Which excitation classes a density-matrix bound needs: oxaziridine (CH₃NO), (6e, 6o)

The model geometry is C1, with these bond lengths in Å: C–N 1.41; C–O 1.38; N–O 1.42; C–H1 1.09; C–H2 1.09; N–H3 1.02. Angles: H1–C–N 120°, H2–C–N 116°, H3–N–C 113°. Dihedrals: O–C–N–H3 98°, H1–C–N–O −106°, H2–C–N–O 107°. H is the Coulomb Hamiltonian of 6 electrons in the 6 natural orbitals of a singlet CASSCF/def2-SVP solution, with 9 inner orbitals kept full. This finite model is defined by its integrals in double precision, and its lower bounds say nothing about the continuum.

Orbitals (main atomic weights):
1: σ(C–H1); H1 1s 41%, C 2p 40%
2: σ(N–H3); N 2p 52%, H3 1s 34%
3: σ(N–O); O 2p 56%, N 2p 42%
4: σ*(N–O); N 2p 47%, O 2p 38%
5: σ*(N–H3); H3 1s 56%, N 2p 27%
6: σ*(C–H1); H1 1s 53%, C 2p 25%

The determinant Φ with occupations |222000⟩ lies at −168.6763 hartree. E is H's lowest singlet eigenvalue, in millihartree (mEh) from there, and −E will be called the correlation energy. If operators are sorted by whether each index is filled or empty in Φ, which classes tighten the lower bound?

Energy bounds are rounded outwards (lower ones down, upper ones up). The gaps and percentages that follow come from the printed numbers.

⟨H⟩ is linear in the one- and two-electron density matrices (the moments), so its minimum under conditions that every state obeys is a lower bound, here certified in interval arithmetic. The minimizing moments are called the optimum. With annihilators a, occupations n = a†a and their total N, ⟨B†B⟩ ≥ 0 for any linear combination B of monomials aa (D), a†a† (Q) or a†a (G). For aaa (T1) or a†aa (T2), the three-electron terms cancel in ⟨B†B + BB†⟩ ≥ 0. The moments are spin-invariant, and obey the sum rules ⟨X(N − 6)⟩ = ⟨XS_z⟩ = 0 for X = 1 or a†a.

Full CI (175 singlet functions) gives a state Ψ with the leading weights |222000⟩ 0.958, |220200⟩ 0.021, |202020⟩ 0.0078, |022002⟩ 0.0071, |211110⟩ 0.0020, |112002⟩ 0.0011 and occupations 1.983, 1.978, 1.953, 0.047, 0.021, 0.018. Ψ proves E ≤ −73.1276 and is numerically exact, so a lower bound's gap to that is its own slack. DQG gives E ≥ −75.043 in 0.1 s, a gap of 1.9154 mEh, or 2.6% of the correlation energy.

Write o for an annihilator on the filled orbitals 1, 2 and 3, and v for one on the empty 4, 5 and 6. The column Φ has ⟨B†B⟩, or ⟨B†B + BB†⟩, in Φ for a monomial B on distinct spin orbitals. Moments are uncertified. Barring one class of monomials from the B of DQG gives:
class | monomials | Φ | E ≥ without it | factor on the gap
oo (D) | C(6,2) = 15 | 1 | −76.05 | ×1.53
ov (D) | 6×6 = 36 | 0 | −75.18 | ×1.07
vv (D) | C(6,2) = 15 | 0 | −76.05 | ×1.53
o†o† (Q) | C(6,2) = 15 | 0 | −75.84 | ×1.42
o†v† (Q) | 6×6 = 36 | 0 | −75.19 | ×1.08
v†v† (Q) | C(6,2) = 15 | 1 | −75.83 | ×1.41
o†o (G) | 6×6 = 36 | 0 | −88.41 | ×7.98
o†v (G) | 6×6 = 36 | 0 | −149.4 | ×39.8
v†o (G) | 6×6 = 36 | 1 | −149.2 | ×39.7
v†v (G) | 6×6 = 36 | 0 | −91.14 | ×9.40

Without vv, the optimum violates D, for example on orbitals 3 [σ(N–O)], 4 [σ*(N–O)] and 6 [σ*(C–H1)]. Take B₁ = a₃↓a₃↑, B₂ = a₄↓a₄↑ and B₃ = a₆↓a₆↑.
rounded mean of | Ψ | optimum
B₁†B₁ = n₃↑n₃↓ | 0.975 | 0.975
B₂†B₂ = n₄↑n₄↓ | 0.022 | 0.023
B₃†B₃ = n₆↑n₆↓ | 0.009 | 0.009
B₁†B₂ = a†₃↑a†₃↓a₄↓a₄↑ | −0.146 | −0.150
B₁†B₃ = a†₃↑a†₃↓a₆↓a₆↑ | −0.001 | −0.001
B₂†B₃ = a†₄↑a†₄↓a₆↓a₆↑ | 0.000 | −0.012
For B = B₁ + 5B₂ + 4B₃, the last column gives ⟨B†B⟩ = 0.975 + 25×0.023 + 16×0.009 − 10×0.150 − 8×0.001 − 40×0.012 = −0.294, against 0.201 in Ψ.

Without o†o†, the optimum violates Q, for example on orbitals 2 [σ(N–H3)], 3 [σ(N–O)] and 4 [σ*(N–O)]. Take B₁ = a†₄↑a†₄↓, B₂ = a†₃↑a†₃↓ and B₃ = a†₂↑a†₂↓.
rounded mean of | Ψ | optimum
B₁†B₁ = (1−n₄↑)(1−n₄↓) = 1 − n₄↑ − n₄↓ + n₄↑n₄↓ | 0.975 | 0.975
B₂†B₂ = (1−n₃↑)(1−n₃↓) = 1 − n₃↑ − n₃↓ + n₃↑n₃↓ | 0.022 | 0.023
B₃†B₃ = (1−n₂↑)(1−n₂↓) = 1 − n₂↑ − n₂↓ + n₂↑n₂↓ | 0.009 | 0.009
B₁†B₂ = a₄↓a₄↑a†₃↑a†₃↓ = a†₃↑a†₃↓a₄↓a₄↑ | −0.146 | −0.149
B₁†B₃ = a₄↓a₄↑a†₂↑a†₂↓ = a†₂↑a†₂↓a₄↓a₄↑ | −0.011 | −0.031
B₂†B₃ = a₃↓a₃↑a†₂↑a†₂↓ = a†₂↑a†₂↓a₃↓a₃↑ | 0.002 | −0.007
For B = B₁ + 5B₂ + 4B₃, the last column gives ⟨B†B⟩ = 0.975 + 25×0.023 + 16×0.009 − 10×0.149 − 8×0.031 − 40×0.007 = −0.324, against 0.201 in Ψ.

Without o†v, the optimum violates G, for example on orbitals 2 [σ(N–H3)], 3 [σ(N–O)], 4 [σ*(N–O)] and 5 [σ*(N–H3)]. Take B₁ = a†₄↑a₃↑, B₂ = a†₃↓a₄↓ and B₃ = a†₂↑a₅↑.
rounded mean of | Ψ | optimum
B₁†B₁ = n₃↑(1−n₄↑) = n₃↑ − n₃↑n₄↑ | 0.976 | 0.966
B₂†B₂ = (1−n₃↓)n₄↓ = n₄↓ − n₃↓n₄↓ | 0.023 | 0.034
B₃†B₃ = (1−n₂↑)n₅↑ = n₅↑ − n₂↑n₅↑ | 0.010 | 0.033
B₁†B₂ = a†₃↑a₄↑a†₃↓a₄↓ = a†₃↑a†₃↓a₄↓a₄↑ | −0.146 | −0.179
B₁†B₃ = a†₃↑a₄↑a†₂↑a₅↑ = −a†₂↑a†₃↑a₅↑a₄↑ | 0.015 | 0.177
B₂†B₃ = a†₄↓a₃↓a†₂↑a₅↑ = −a†₂↑a†₄↓a₅↑a₃↓ | −0.004 | 0.000
For B = B₁ + 2B₂ − 2B₃, the last column gives ⟨B†B⟩ = 0.966 + 4×0.034 + 4×0.033 − 4×0.179 − 4×0.177 − 8×0.000 = −0.190, against 0.496 in Ψ.

Now add one three-index class to DQG. An eigenvalue is the least value of a condition's mean square over B with coefficients of norm 1, here at the DQG optimum (– if above −10⁻⁵).
class | monomials | Φ | eigenvalue | E ≥ | gap closed
ooo (T1) | C(6,3) = 20 | 1 | – | −75.043 | 0%
oov (T1) | C(6,2)×6 = 90 | 0 | −0.0019 | −73.783 | 66%
ovv (T1) | 6×C(6,2) = 90 | 0 | −0.0024 | −73.915 | 59%
vvv (T1) | C(6,3) = 20 | 1 | – | −75.043 | 0%
o†oo (T2) | 6×C(6,2) = 90 | 0 | −0.00025 | −75.039 | 0.2%
o†ov (T2) | 6×6×6 = 216 | 0 | −0.0027 | −73.779 | 66%
o†vv (T2) | 6×C(6,2) = 90 | 1 | – | −75.043 | 0%
v†oo (T2) | 6×C(6,2) = 90 | 1 | – | −75.043 | 0%
v†ov (T2) | 6×6×6 = 216 | 0 | −0.0025 | −73.895 | 60%
v†vv (T2) | 6×C(6,2) = 90 | 0 | −0.00054 | −75.015 | 1.5%

Within o†ov, the DQG optimum violates T2, for example on orbitals 2 [σ(N–H3)], 3 [σ(N–O)], 4 [σ*(N–O)] and 5 [σ*(N–H3)]. Take B₁ = a†₃↓a₄↓a₂↑ and B₂ = a†₃↓a₅↓a₃↑ (braces are anticommutators).
rounded mean of | Ψ | DQG
{B₁†, B₁} = n₂↑(1−n₃↓)n₄↓ + (1−n₂↑)n₃↓(1−n₄↓) = n₃↓ − n₂↑n₃↓ + n₂↑n₄↓ − n₃↓n₄↓ | 0.0313 | 0.0289
{B₂†, B₂} = n₃↑(1−n₃↓)n₅↓ + (1−n₃↑)n₃↓(1−n₅↓) | 0.0009 | 0.0002
{B₁†, B₂} = [(1−n₃↓) + n₃↓]a†₂↑a†₄↓a₅↓a₃↑ = a†₂↑a†₄↓a₅↓a₃↑ | 0.0028 | 0.0055
In the last column the cross term's size exceeds the Cauchy–Schwarz limit √(0.0289×0.0002) = 0.0024. For B = B₁ − 4B₂, ⟨B†B + BB†⟩ = 0.0289 + 16×0.0002 − 8×0.0055 = −0.0119, against 0.0233 in Ψ. Alone, this 2×2 block gives E ≥ −75.009, closing 1.8% of the gap.

Two classes in the same B also bring their cross terms. The best six of the 21 pairs within T1 or T2:
pair | their separate shares | E ≥ | gap closed
o†ov with v†oo | 66% and 0% | −73.582 | 76%
o†ov with v†ov | 66% and 60% | −73.593 | 76%
o†vv with v†ov | 0% and 60% | −73.602 | 75%
oov with ovv | 66% and 59% | −73.603 | 75%
ooo with ovv | 0% and 59% | −73.610 | 75%
oov with vvv | 66% and 0% | −73.614 | 75%

Across o†ov and v†oo, the DQG optimum violates T2, for example on orbitals 2 [σ(N–H3)], 3 [σ(N–O)] and 4 [σ*(N–O)]. Take B₁ = a†₄↓a₃↑a₂↑ and B₂ = a†₂↓a₄↑a₃↑.
rounded mean of | Ψ | DQG
{B₁†, B₁} = n₂↑n₃↑(1−n₄↓) + (1−n₂↑)(1−n₃↑)n₄↓ = n₄↓ + n₂↑n₃↑ − n₂↑n₄↓ − n₃↑n₄↓ | 0.9663 | 0.9692
{B₂†, B₂} = (1−n₂↓)n₃↑n₄↑ + n₂↓(1−n₃↑)(1−n₄↑) | 0.0004 | 0.0002
{B₁†, B₂} = [n₃↑ + (1−n₃↑)]a†₂↑a†₂↓a₄↓a₄↑ = a†₂↑a†₂↓a₄↓a₄↑ | −0.0108 | −0.0240
In the last column the cross term's size exceeds the Cauchy–Schwarz limit √(0.9692×0.0002) = 0.0139. For B = B₁ + 27B₂, ⟨B†B + BB†⟩ = 0.9692 + 729×0.0002 − 54×0.0240 = −0.1810, against 0.6747 in Ψ. Alone, this 2×2 block gives E ≥ −75.025, closing 0.9% of the gap.

Across o†ov and v†ov, the DQG optimum violates T2, for example on orbitals 2 [σ(N–H3)], 3 [σ(N–O)], 4 [σ*(N–O)] and 6 [σ*(C–H1)]. Take B₁ = a†₂↓a₄↑a₃↑ and B₂ = a†₆↓a₆↑a₃↑.
rounded mean of | Ψ | DQG
{B₁†, B₁} = (1−n₂↓)n₃↑n₄↑ + n₂↓(1−n₃↑)(1−n₄↑) = n₂↓ − n₂↓n₃↑ − n₂↓n₄↑ + n₃↑n₄↑ | 0.00041 | 0.00016
{B₂†, B₂} = n₃↑n₆↑(1−n₆↓) + (1−n₃↑)(1−n₆↑)n₆↓ | 0.00006 | 0.00005
{B₁†, B₂} = [n₃↑ + (1−n₃↑)]a†₄↑a†₆↓a₆↑a₂↓ = a†₄↑a†₆↓a₆↑a₂↓ | 0.00000 | −0.00022
In the last column the cross term's size exceeds the Cauchy–Schwarz limit √(0.00016×0.00005) = 0.00009. For B = B₁ + B₂, ⟨B†B + BB†⟩ = 0.00016 + 0.00005 − 2×0.00022 = −0.00023, against 0.00047 in Ψ. Alone, this 2×2 block gains next to nothing.

From the best pair, classes are added according to the eigenvalue that they expose at the last optimum.
added | eigenvalue | spin-adapted operators | E ≥ | gap over −E | DQG gap closed | seconds
o†ov, v†oo | −0.0031 | 117 | −73.582 | 0.62% | 76% | 0.2
v†ov | −0.00061 | 198 | −73.366 | 0.33% | 88% | 0.4
v†vv | −0.00043 | 234 | −73.2007 | 0.10% | 96% | 0.6
o†vv | −0.00005 | 270 | −73.1737 | 0.063% | 98% | 0.8
o†oo, ooo, oov, ovv, vvv | not calculated | 396 | −73.1572 | 0.040% | 98% | 1.2

With 30% of the operators, o†ov and v†oo bring 77% of what all of T1 and T2 bring.